Lowest level of a quantum-well structure with 100 meV barriers

In this cross-section the outer rectangles reach to infinity. The inner columns are 4, 8 and 6 nm wide, and the inner rows, from the top, 6 and 3 nm high.

  1   [2]   3    4    5
  6   [7]  [8]  [9]  10
 11   12  [13] [14] [15]
 16   17  [18]  19   20

Brackets mark the well material, with V = 0 and effective mass m = 0.35. Elsewhere V = 100 meV and m = 0.4. Bound the lowest level E of −∇·c∇ + V in the plane, where c = (38.1/m) meV·nm², and its binding energy below the continuum of the quantum wells. Where is the coarse lower bound's slack?

Bounds, including those on the binding energy, are rounded outwards (lower ones down, upper ones up). Gaps and binding energies come from the printed bounds.

In meV and nm, c = 108.9 in the well and 95.25 outside. Motion along any one column or row costs at least that line's one-dimensional lowest level ε.

line | well widths | ε ≥
column 1, 6, 11, 16 | no well | 100
column 2, 7, 12, 17 | unbounded | 0
column 3, 8, 13, 18 | unbounded | 0
column 4, 9, 14, 19 | 9 nm | 8.4
column 5, 10, 15, 20 | 3 nm | 37.4
row 1, 2, 3, 4, 5 | 4 nm | 26.9
row 6, 7, 8, 9, 10 | 18 nm | 2.6
row 11, 12, 13, 14, 15 | unbounded | 0
row 16, 17, 18, 19, 20 | 8 nm | 10.2

The outermost lines put the continuum's edge between 10.2071 and 10.2072. With ε as the potential along the other axis, and the smaller c throughout, the adiabatic bound is E ≥ 3.4 by columns and 5.9 by rows. Hard walls around an 8 nm strip give E ≤ 108.9×π²/64 ≤ 16.8, too high to show binding.

Hersch's method gives each shared border its own number p, and adds p∫ψ² over that border to the energy on one side and −p∫ψ² on the other, which changes nothing in total. Each rectangle then separates into intervals with these Robin coefficients at their ends (c∂ψ/∂n + pψ = 0), and E is at least the lowest rectangle's level. The table gives each interval's two coefficients and its ground state, with rounded constants and coordinates measured within the rectangle, and adds up the exact levels, each rounded down.

rectangle | x ends: ground state | y ends: ground state | level ≥
1 | (open, −91): exp(0.955x) | (−18, open): exp(−0.189y) | 100 − 87.0 − 3.5 = 9.5
2 | (91, 25): sin(0.408x + 0.45) | (−32, open): exp(−0.294y) | 18.0 − 9.5 = 8.5
3 | (−25, −12): cosh(0.279(8−x) − 0.49) | (−89, open): exp(−0.934y) | 100 − 7.5 − 83.2 = 9.3
4 | (12, 83): sin(0.280(6−x) + 0.31) | (−97, open): exp(−1.02y) | 100 + 7.4 − 98.8 = 8.6
5 | (−83, open): exp(−0.871x) | (−41, open): exp(−0.430y) | 100 − 72.4 − 17.7 = 9.9
6 | (open, −97): exp(1.02x) | (77, 18): sin(0.297y + 0.35) | 100 − 98.8 + 8.4 = 9.6
7 | (97, −22): sinh(0.0640x + 0.072) | (46, 32): cos(0.292y − 0.97) | −0.5 + 9.3 = 8.8
8 | (22, 8): cos(0.164x − 0.89) | (2, 89): sin(0.230(6−y) + 0.27) | 2.9 + 5.7 = 8.6
9 | (−8, 88): sin(0.157(6−x) + 0.19) | (2, 97): sin(0.232(6−y) + 0.26) | 2.6 + 5.8 = 8.4
10 | (−88, open): exp(−0.924x) | (−30, 41): sinh(0.313(6−y) + 0.92) | 100 − 81.4 − 9.4 = 9.2
11 | (open, −50): exp(0.525x) | (9, −77): cosh(0.818y + 0.12) | 100 − 26.3 − 63.8 = 9.9
12 | (50, −79): cosh(0.830x + 0.75) | (4, −46): cosh(0.521y + 0.081) | 100 − 65.6 − 25.9 = 8.5
13 | (79, 19): sin(0.236x + 0.31) | (11, −2): cos(0.154y − 0.58) | 6.0 + 2.5 = 8.5
14 | (−19, 46): sinh(0.148(6−x) + 0.37) | (58, −2): sin(0.323y + 0.54) | −2.4 + 11.3 = 8.9
15 | (−46, open): exp(−0.423x) | (93, 30): sin(0.510y + 0.54) | −19.5 + 28.2 = 8.7
16 | (open, −92): exp(0.966x) | (open, −9): exp(0.0945y) | 100 − 88.9 − 0.9 = 10.2
17 | (92, −93): cosh(0.976x + 2.6) | (open, −4): exp(0.0420y) | 100 − 90.9 − 0.2 = 8.9
18 | (93, 73): sin(0.298x + 0.34) | (open, −11): exp(0.101y) | 9.6 − 1.2 = 8.4
19 | (−73, 2): cosh(0.767(6−x) + 0.027) | (open, −58): exp(0.609y) | 100 − 56.0 − 35.4 = 8.6
20 | (−2, open): exp(−0.0210x) | (open, −93): exp(0.976y) | 100 − 0.1 − 90.9 = 9.0

Hence E ≥ 8.4, set by rectangles 9 and 18. Subdividing tightens this. Each row below uses the optimal p on its grid for the lower bound, and Rayleigh–Ritz with piecewise biquadratic functions for the upper one. Those end in exponential tails.

parts per inner side | per open side | numbers p | lower | upper | gap/binding | time
1 | 1 | 31 | 8.656 | 9.753 | 92% | 6 ms
2 | 2 | 142 | 8.893 | 9.079 | 16% | 20 ms
4 | 4 | 604 | 8.979 | 9.026 | 4.0% | 60 ms
8 | 8 | 2488 | 9.009 | 9.022 | 1.1% | 0.4 s
16 | 17 | 10676 | 9.0178 | 9.0209 | 0.26% | 4.8 s

It binds by 1.1862 to 1.1894 meV (the table divides by the first), where the adiabatic bound allows 4.4 and the certificate 1.9.

With undivided rectangles, the best p makes all 20 levels equal, and their Lagrange multipliers act as probabilities. On the best trial state the 20 inequalities have a total slack of 9.0209 − 8.656 ≈ 0.36. The shares, uncertified, are:

rectangle | multiplier | trial probability | slack
8 | 29.2% | 30.8% | 11.5%
18 | 28.7% | 27.8% | 12.7%
13 | 20.9% | 21.6% | 13.9%
9 | 10.3% | 10.3% | 1.7%
14 | 5.7% | 5.0% | 6.8%
7 | 2.9% | 2.4% | 10.0%
19 | 0.6% | 0.7% | 31.7%
3 | 0.3% | 0.3% | 3.6%
12 | 0.2% | 0.3% | 4.4%
2 | 0.5% | 0.2% | 1.3%
10 | 0.1% | 0.1% | 0.9%
the other nine together | 0.6% | 0.5% | 1.5%